Is there a gap in a four-state chain with the moves 03 ↔ 11, 10 ↔ 23 and 12 ↔ 21?

Each site of an infinite chain has the states |0⟩, |1⟩, |2⟩, |3⟩, and H = Σhᵢ, where hᵢ acts on 2 consecutive sites as P₁ + P₂ + P₃ + P₄, with orthogonal projectors on
P₁: |03⟩ − |11⟩
P₂: |10⟩ − |23⟩
P₃: |12⟩ − 2|21⟩
P₄: the span of |01⟩, |20⟩, |31⟩
Bound Δ, the infimum of the positive spectrum over all finite defects and domain walls between zero-energy states.

All bounds are rounded outwards (lower ones down, upper ones up). The percentage width comes from the printed bounds, as does the percentage after “at least”, which is rounded down.

The moves conserve the count N(1) − N(2) + 2N(3). Up to period 3, the repeating patterns on which no term acts are 0, 2 and 3.

Upper bounds. H maps a finite defect in such patterns only to other shapes and positions of it, and any positive level among these is at least Δ (z is the Bloch phase per step, tried at ±1). A search of hundreds of defects for low levels gave these examples:
- …222 000… cannot move. On it H = 1.
- …000 333… and …000 11 333… form a closed class, which stays in place. On it 2H = [[1,−1], [−1,3]]. Here the lowest level is (2 − √2)/2 ≤ 0.2929.
- …222 1 222… only hops, in steps of 1. On it 5H = 5 − 2z − 2z⁻¹. At z = 1 this is 1/5.

On 3 sites, h₁+h₂ splits the strings on which it acts into connected classes. Those with the lowest nonzero levels are:
001 (and 10 more with this spectrum): 1
003 011 (and 3 more with this spectrum): [[1,−1], [−1,3]]/2, characteristic polynomial 2x² − 4x + 1, eigenvalues (2 − √2)/2, (2 + √2)/2
012 021 (and 1 more with this spectrum): [[6,−2], [−2,4]]/5, characteristic polynomial 5x² − 10x + 4, eigenvalues (5 − √5)/5, (5 + √5)/5
030 110 123 213: [[5,−5,0,0], [−5,10,−5,0], [0,−5,7,−4], [0,0,−4,8]]/10, characteristic polynomial x(x − 1)(20x² − 40x + 13), eigenvalues 0, (10 − √35)/10, 1, (10 + √35)/10
031 103 111 233: [[3,0,−1,0], [0,2,−1,−1], [−1,−1,2,0], [0,−1,0,1]]/2, characteristic polynomial 8x⁴ − 32x³ + 40x² − 16x + 1, eigenvalues 0.0761, 0.617, 1.38, 1.92
032 112 121 203 211: [[5,−5,0,0,0], [−5,7,−4,0,0], [0,−4,10,0,−4], [0,0,0,15,−5], [0,0,−4,−5,13]]/10, characteristic polynomial (x − 1)(100x⁴ − 400x³ + 484x² − 168x + 1), eigenvalues 0.00606, 0.585, 1, 1.41, …
120 210 223: [[12,−4,0], [−4,13,−5], [0,−5,5]]/10, characteristic polynomial (x − 1)(5x² − 10x + 2), eigenvalues (5 − √15)/5, 1, (5 + √15)/5
122 212 221: [[1,−2,0], [−2,5,−2], [0,−2,4]]/5, eigenvalues 0, 3/5, 7/5

A short certificate, checked exactly, is M = 0.11{h₁,h₂} + 0.33{h₂,h₃} + 0.56{h₃,h₄} + 0.2{h₁,h₃} + 0.8{h₂,h₄} + {h₁,h₄} + ΣᵢΣ_P aᵢ(P) Pᵢ ≥ 0, where h = ΣP:
projector | a₁, a₂, a₃, a₄ | 1 − Σa
P₁ | 0.05, 0.22, 0.35, 0.31 | 0.07
P₂ | 0.03, 0.2, 0.35, 0.35 | 0.07
P₃ | 0.07, 0.18, 0.55, 0.13 | 0.07
P₄ | 0.05, 0.3, 0.51, 0.07 | 0.07
The anticommutators have total weight 1 at each distance up to 3, as in H², and farther terms commute and have products ≥ 0. So the translates of M add up to at most H² − 0.07H, and Δ ≥ 0.07.

Lower bounds. Let εₘ be the least nonzero level of m consecutive terms with open ends. Terms more than 1 apart commute, so their products are ≥ 0, and ‖h‖ ≤ 1. Squaring the block and adding its translates, as Knabe did, then gives Δ ≥ (mεₘ − 1)/(m − 1), which no length below makes positive. More flexibly, a semidefinite program makes Σᵢⱼhᵢhⱼ/(m − |i − j|) − γΣhᵢ/m + Y⊗1 − 1⊗Y ≥ 0 on the block, where Y acts on the excited states of m − 1 terms, within each class of strings that they connect. Over all translates Y cancels and only distant products are missing, so H² ≥ γH and Δ ≥ γ.
m | largest matrix | εₘ ≥ | in the class of | unknowns in Y | γ | seconds
2 | 5 | 0.00605 | 032 | 6 | fails (≈ −0.73) | 0.03
3 | 12 | 0.00629 | 0322 | 76 | 0.1921 | 0.3
4 | 28 | 0.00629 | 03222 | 557 | 0.199999 | 1
5 | 66 | 0.00628 | 032222 | – | not run | 0.4

What mattered at m = 4. Each version of that inequality is limited by a worst block state (uncertified), whose products at distance 0, 1, … add up to about the best γ, in units of its energy. With Y = 0 it has 46, 51, 3, <1% of its energy on successive terms, whereas Y forces equal shares.
version | % of its energy in the leading parts of h | products by distance | γ
Y = 0 | P₁: 46, P₃: 30, P₄: 24 | 1.000, −1.340, 0.027, 0.001 | none
no products beyond distance 1 | P₃: 47, P₂: 29, P₁: 16, P₄: 8 | 1.000, −1.001 | none
full | P₃: 100 | 1.000, −0.800, ≈0, ≈0 | 0.199999

So 0.199999 ≤ Δ ≤ 1/5, a width of under 0.001% of the upper bound. The level ε₅ ≤ 0.00629, with 46, 51, 3, <1, ≈0% of its energy on successive terms, lies at least 96% below Δ: the ends put it inside the bulk gap.